Valence bonds for a Heisenberg magnet on a triangular prism

Site i has spin sᵢ and spin vector Sᵢ (ħ = 1). Enclose the lowest level E₀ of total spin 0, for
  (a) H = 2S₁·S₂ + 2S₁·S₃ − S₁·S₄ + 2S₂·S₃ − S₂·S₅ − S₃·S₆ + 2S₄·S₅ + 2S₄·S₆ + 2S₅·S₆, with all spins 1/2
  (b) H = S₁·S₂ + S₁·S₃ + 4S₁·S₄ + S₂·S₃ + 4S₂·S₅ + 4S₃·S₆ + S₄·S₅ + S₄·S₆ + S₅·S₆, with all spins 1/2
  (c) H = 2S₁·S₂ + 2S₁·S₃ + S₁·S₄ + 2S₂·S₃ + S₂·S₅ + S₃·S₆ + 2S₄·S₅ + 2S₄·S₆ + 2S₅·S₆, with all spins 1/2
  (d) H = 3S₁·S₂ + 3S₁·S₃ + 3S₁·S₄ + 3S₂·S₃ + 3S₂·S₅ + 3S₃·S₆ + 2S₄·S₅ + 2S₄·S₆ + 2S₅·S₆, with all spins 1/2

(a) Let (i j) be the singlet ↑ᵢ↓ⱼ − ↓ᵢ↑ⱼ. A basis is a = (1 2)(3 4)(5 6), b = (1 6)(2 3)(4 5), c = (1 2)(3 6)(4 5), d = (1 4)(2 3)(5 6), e = (1 6)(2 5)(3 4). The operator Tᵢⱼ = ½ − 2Sᵢ·Sⱼ is 1 minus the swap, and crossed bonds reduce by (1 3)(2 4) = (1 2)(3 4) + (1 4)(2 3). It turns a, b, c, d, e into
  T₁₂: 2a, −c, 2c, −a, −a
  T₁₃: a + d, b + c, b + c, a + d, −a − b − c − d
  T₁₄: −d, −d, a + b + c + d + e, 2d, a + b + c + d + e
  T₂₃: −d, 2b, −b, 2d, −b
  T₂₅: −e, −e, a + b + c + d + e, a + b + c + d + e, 2e
  T₃₆: −c, −c, 2c, a + b + c + d + e, a + b + c + d + e
  T₄₅: −c, 2b, 2c, −b, −b
  T₄₆: a + c, b + d, a + c, b + d, −a − b − c − d
  T₅₆: 2a, −d, −a, 2d, −a
Here H = 9/4 + K/2 with K = −2T₁₂ − 2T₁₃ + T₁₄ − 2T₂₃ + T₂₅ + T₃₆ − 2T₄₅ − 2T₄₆ − 2T₅₆, and
  Ka = −12a − c − d − e
  Kb = −12b − c − d − e
  Kc = 2a + 2b − 8c + 2d + 2e
  Kd = 2a + 2b + 2c − 8d + 2e
  Ke = 10a + 10b + 6c + 6d + 4e

The characteristic polynomial is x⁵ + 36x⁴ + 432x³ + 1408x² − 7440x − 43200 = (x + 10)²(x + 12)(x² + 4x − 36). The factor x² + 4x − 36 first vanishes at −2 − 2√10 ≈ −8.32. The lowest root is −12. Hence E₀ = −15/4 = −3.75. The best single pairing, (1 6)(2 3)(4 5), has −3, so resonance supplies about 20% of E₀. An eigenvector is −a + b.

(b) Here H = 9/2 + K/2 with K = −T₁₂ − T₁₃ − 4T₁₄ − T₂₃ − 4T₂₅ − 4T₃₆ − T₄₅ − T₄₆ − T₅₆, and
  Ka = −6a + 4c + 4d + 4e
  Kb = −6b + 4c + 4d + 4e
  Kc = −8a − 8b − 22c − 8d − 8e
  Kd = −8a − 8b − 8c − 22d − 8e
  Ke = −4a − 4b − 6c − 6d − 16e

The characteristic polynomial is x⁵ + 72x⁴ + 1944x³ + 24800x² + 149520x + 338688 = (x + 6)(x + 14)²(x² + 38x + 288). The lowest root is −19 − √73 ≈ −27.5440. Hence E₀ = −5 − √73/2 ≈ −9.2720. The best single pairing, (1 4)(2 5)(3 6), has −9, so resonance supplies about 2.9% of E₀.

(c) Here H = 15/4 + K/2 with K = −2T₁₂ − 2T₁₃ − T₁₄ − 2T₂₃ − T₂₅ − T₃₆ − 2T₄₅ − 2T₄₆ − 2T₅₆, and
  Ka = −12a + c + d + e
  Kb = −12b + c + d + e
  Kc = −2a − 2b − 16c − 2d − 2e
  Kd = −2a − 2b − 2c − 16d − 2e
  Ke = 6a + 6b + 2c + 2d − 4e

The characteristic polynomial is x⁵ + 60x⁴ + 1392x³ + 15392x² + 78960x + 141120 = (x + 12)(x + 14)²(x² + 20x + 60). The lowest root is −10 − 2√10 ≈ −16.3246. Hence E₀ = −5/4 − √10 ≈ −4.4123. The best single pairing, (1 3)(2 5)(4 6), has −15/4, so resonance supplies about 15% of E₀.

(d) Here H = 6 + K/2 with K = −3T₁₂ − 3T₁₃ − 3T₁₄ − 3T₂₃ − 3T₂₅ − 3T₃₆ − 2T₄₅ − 2T₄₆ − 2T₅₆, and
  Ka = −15a + 3c + 3d + 3e
  Kb = −15b + 3c + 3d + 3e
  Kc = −6a − 6b − 27c − 6d − 6e
  Kd = −6a − 6b − 6c − 27d − 6e
  Ke = 4a + 4b − c − d − 12e

The characteristic polynomial is x⁵ + 96x⁴ + 3582x³ + 64800x² + 566433x + 1905120 = (x + 15)(x + 21)²(x² + 39x + 288). The lowest root is −39/2 − 3√41/2 ≈ −29.1047. Hence E₀ = −15/4 − 3√41/4 ≈ −8.5523. The best single pairing, (1 4)(2 5)(3 6), has −27/4, so resonance supplies about 21% of E₀.